How much charge puts PH¹⁵⁺'s 2pπ level at −625/18?

An electron in ℝ³ has H = −½Δ − λ(15/r_A + 1/r_B) in atomic units, with A and B fixed 0.6 apart. 2pπ is the lowest level with axial angular momentum 1. We enclose the coupling λ at which its energy is −625/18.

Bounds are rounded outwards (lower ones down, upper ones up), and the denominator ⟨P·WP⟩ is rounded down. Gaps come from the printed bounds.

Put ξ = (r_A+r_B)/0.6, η = (r_B−r_A)/0.6 and ψ = (x+iy)e^(−2.5ξ)P(ξ,η), with AB along z. Times 2r_Ar_B, the equation becomes LP = λWP, with W = 9.6ξ + 8.4η ≥ 1.2 and
LP = −(ξ²−1)(P_ξξ − 5P_ξ) − 4ξ(P_ξ − 2.5P) − (1−η²)(P_ηη − 6.25P) + 4ηP_η.
L is symmetric for the weight [(ξ²−1)(1−η²)]e^(−5ξ), under which ξ and η are independent, with ⟨ξ⟩ = 43/30, ⟨ξ²⟩ = 161/75, ⟨η²⟩ = 1/5, ⟨η⁴⟩ = 3/35, ⟨η⁶⟩ = 1/21, ⟨η⁸⟩ = 1/33, ⟨η¹⁰⟩ = 3/143 and ⟨η¹²⟩ = 1/65.

λ is the lowest eigenvalue of this problem, and Temple's bound needs a floor ρ under the second. The values of 1/λ are the eigenvalues of the attraction relative to −½Δ + 625/18. For one charge Z they are (3/25)Z times 1/2 (once), 1/3, 1/4, …, from hydrogen's levels at m = 1. By Weyl's inequality, the sum's second is at most A's second plus B's first. So 1/λ₂ ≤ (9/5)(1/3) + (3/25)(1/2), and ρ = 50/33 will do. Adding the two top ones already gives λ ≥ 25/24.

L acts as
L(1) = 6.25 + 10ξ − 6.25η²,
L(η) = 10.25η + 10ξη − 6.25η³,
L(η²) = −2 + 16.25η² + 10ξη² − 6.25η⁴,
L(η³) = −6η + 24.25η³ + 10ξη³ − 6.25η⁵,
L(η⁴) = −12η² + 34.25η⁴ + 10ξη⁴ − 6.25η⁶,
so P = 3 + 7η + 9η² + 7η³ + 2η⁴ has LP = 0.75 + 30ξ + 29.75η + 70ξη + 103.5η² + 90ξη² + 126η³ + 70ξη³ + 12.25η⁴ + 20ξη⁴ − 43.75η⁵ − 12.5η⁶ and WP = 28.8ξ + 25.2η + 67.2ξη + 58.8η² + 86.4ξη² + 75.6η³ + 67.2ξη³ + 58.8η⁴ + 19.2ξη⁴ + 16.8η⁵.
Then ⟨P·LP⟩/⟨P·WP⟩ ≈ 1030.87/950.177, the mean, is between 1.0849 and 1.085, so λ ≤ 1.085. The residual f = LP − 1.08WP is
0.75 − 1.104ξ + 2.534η − 2.576ξη + 39.996η² − 3.312ξη² + 44.352η³ − 2.576ξη³ − 51.254η⁴ − 0.736ξη⁴ − 61.894η⁵ − 12.5η⁶.
Averaged over η, f² is about 38.83 − 22.91ξ + 6.790ξ², and its exact coefficients give ⟨f²⟩ ≤ 20.6. The variance is at most ⟨f²/W⟩/⟨P·WP⟩, and W ≥ 1.2 puts that under 20.6/(1.2×950.177) ≤ 0.0181. Temple's bound, mean − variance/(ρ − mean), is λ ≥ 1.0849 − 0.0181/(50/33 − 1.085) ≥ 1.042.

Goerisch's device recovers what W ≥ 1.2 wastes: for any polynomial w, ⟨f²/W⟩ ≤ 2⟨fw⟩ − ⟨Ww²⟩ + ⟨(f−Ww)²⟩/1.2. From 17.2 at w = 0, the best w of degrees (0,1) in ξ and η gives 16.2 (λ ≥ 1.0452), (1,2) gives 13.3 (λ ≥ 1.0523), (1,4) gives 1.51 (λ ≥ 1.0812), (2,6) gives 1.22 (λ ≥ 1.0819) and (4,8) gives 1.21 (λ ≥ 1.0819).

At w = 0, dropping any term but the 3 from 3 + 7η + 9η² + 7η³ + 2η⁴ leaves only λ ≤ 1.22 without 7η, only λ ≤ 1.19 without 9η², only λ ≤ 1.12 without 7η³ and [0.94, 1.09] without 2η⁴.

Lehmann's method maximizes Temple's bound over all P of given degrees in ξ and η, still with ρ = 50/33. The small w has the same degrees as P, and the large w, which the gap refers to, one more in ξ and two more in η. Each row raises whichever degree turns out to help more.
degrees | λ ≥ (small w) | λ ≥ (large w) | λ ≤ | gap/λ | time
(0,0) | none | none | 1.406 | – | 2 ms
(0,1) | 0.277 | 1.003 | 1.167 | 15% | 3 ms
(0,2) | 0.985 | 1.068 | 1.100 | 3.0% | 4 ms
(0,3) | 1.0631 | 1.0795 | 1.0857 | 0.57% | 6 ms
(0,4) | 1.0788 | 1.0827 | 1.0839 | 0.11% | 8 ms
(0,5) | 1.08184 | 1.08342 | 1.08366 | 0.022% | 10 ms
(1,5) | 1.083329 | 1.083511 | 1.083591 | 0.0074% | 30 ms
(1,6) | 1.083518 | 1.083571 | 1.083583 | 0.0011% | 50 ms
(2,6) | 1.0835651 | 1.0835767 | 1.0835811 | 0.00041% | 0.1 s

By scaling, charges 15 and 1 at the distance 0.6λ have the energy (−625/18)/λ². By the virial theorem, distance times energy falls as they part, so PH¹⁵⁺ at 0.6 has 2pπ above (−625/18)/1.083576 ≥ −32.05.